Bounds along a uniform stretch of CHeH⁷⁺ (line)

Two electrons move in the continuum around fixed nuclei: C, He and H lie on a line in that order, with spacing R. In atomic units Ĥ = h₁ + h₂ + 1/r₁₂ + 17/R, with h = −∇²/2 − 6/r_C − 2/r_He − 1/r_H, and the last term of Ĥ is the Coulomb energy among the centres. The point group is C∞v, of whose rotations about the z axis only multiples of 45° are used to sort the states. Enclose the lowest singlet and triplet at R = 0.5, 0.8 and 1.5, and the two-electron levels between those sizes.

Bounds are rounded outwards (lower ones down, upper ones up), with a²L rounded down and the tangents' coefficients up. Gaps come from the printed numbers.

Certified lower bounds on the lowest few levels of h are:

R | 1σ | 2σ | 1π | 3σ
0.5 | −23.123 | −11.020 | −8.126 | −7.202
0.8 | −21.155 | −9.674 | −7.218 | −6.512
1.5 | −19.672 | −7.200 | −6.105 | −5.778

The electrons' repulsion is positive, so filling those levels gives a lower bound, called bare. Bazley's bound restores part of the repulsion, by the Cauchy–Schwarz inequality 1/r₁₂ ≥ (Q r₁₂ Q)⁻¹ on a set Q of orbital pairs. Correlated Gaussians give the upper bound. If that lies below Bazley's bound ρ on the next level of the same symmetry (or a later one, if several are treated together), their residual, weighted by the inverse kinetic energy, gives a third lower bound (Temple and Lehmann). The lowest singlet has no node and so is totally symmetric, while for other spins the lower bounds are taken over every symmetry and Gaussians are tried in the likeliest. The leading configurations' weights are uncertified. These first tables omit the Coulomb energy among the centres, and give in brackets the gap to the upper bound as a share of the trial function's mean electron repulsion W.

R | lowest singlet found | W | bare | Bazley | ρ | best enclosure
0.5 | ¹Σ⁺ (1σ)² 99% | 3.415 | −46.246 | −42.922 (7.3%) | −32.28 | [−42.6731979, −42.6731096] (0.0026%)
0.8 | ¹Σ⁺ (1σ)² 99% | 3.419 | −42.310 | −38.995 (7.9%) | −29.392 | [−38.7257868, −38.7257580] (0.00084%)
1.5 | ¹Σ⁺ (1σ)² 99% | 3.437 | −39.344 | −36.011 (7.8%) | −25.87 | [−35.7444266, −35.7444144] (0.00035%)

R | lowest triplet found | W | bare | Bazley | ρ | best enclosure
0.5 | ³Σ⁺ 1σ 2σ over 99% | 1.501 | −34.143 | −32.618 (1.3%) | −29.075 | [−32.599426, −32.599163] (0.018%)
0.8 | ³Σ⁺ 1σ 2σ 99% | 1.238 | −30.829 | −29.564 (1.3%) | −26.457 | [−29.547922, −29.547690] (0.019%)
1.5 | ³Σ⁺ 1σ 2σ 96% | 0.883 | −26.872 | −25.926 (0.92%) | −24.297 | [−25.918374, −25.917875] (0.057%)

R | triplet − singlet with Bazley's bounds | with the best
0.5 | [10.0551096, 10.322837] | [10.0736836, 10.0740349]
0.8 | [9.1617580, 9.447310] | [9.1778360, 9.1780968]
1.5 | [9.8184144, 10.093125] | [9.8260404, 9.8265516]

Scaling lengths by R turns R²Ĥ into a kinetic energy plus R times a fixed potential, so for the total energy R²E is concave. At each size a, adding the centres' unrounded energy gives totals L ≤ E ≤ U. Chords of a²L bound R²E from below, and the trial function, of kinetic energy T, gives the tangent a²T + a(U − T)R from above. U is raised by 0.0001, which covers the rounding of T for R ≥ a/2.

a | singlet [L, U] | T | a²L | tangent | halfway to the next size
0.5 | [−8.6732, −8.6730] | 32.2683 | −2.1683 | 8.0671 − 20.4706R | E(0.65) ∈ [−15.9, −12.3]
0.8 | [−17.4758, −17.4756] | 32.2060 | −11.1846 | 20.6119 − 39.7452R | E(1.15) ∈ [−25.0, −18.9]
1.5 | [−24.4111, −24.4109] | 32.3907 | −54.9250 | 72.8791 − 85.2024R | —

a | triplet [L, U] | T | a²L | tangent | halfway to the next size
0.5 | [1.4005, 1.4010] | 25.9116 | 0.3501 | 6.4779 − 12.2553R | E(0.65) ∈ [−5.9, −3.6]
0.8 | [−8.2980, −8.2975] | 23.2777 | −5.3108 | 14.8978 − 25.2601R | E(1.15) ∈ [−14.5, −10.7]
1.5 | [−14.5851, −14.5844] | 20.8026 | −32.8165 | 46.8059 − 53.0805R | —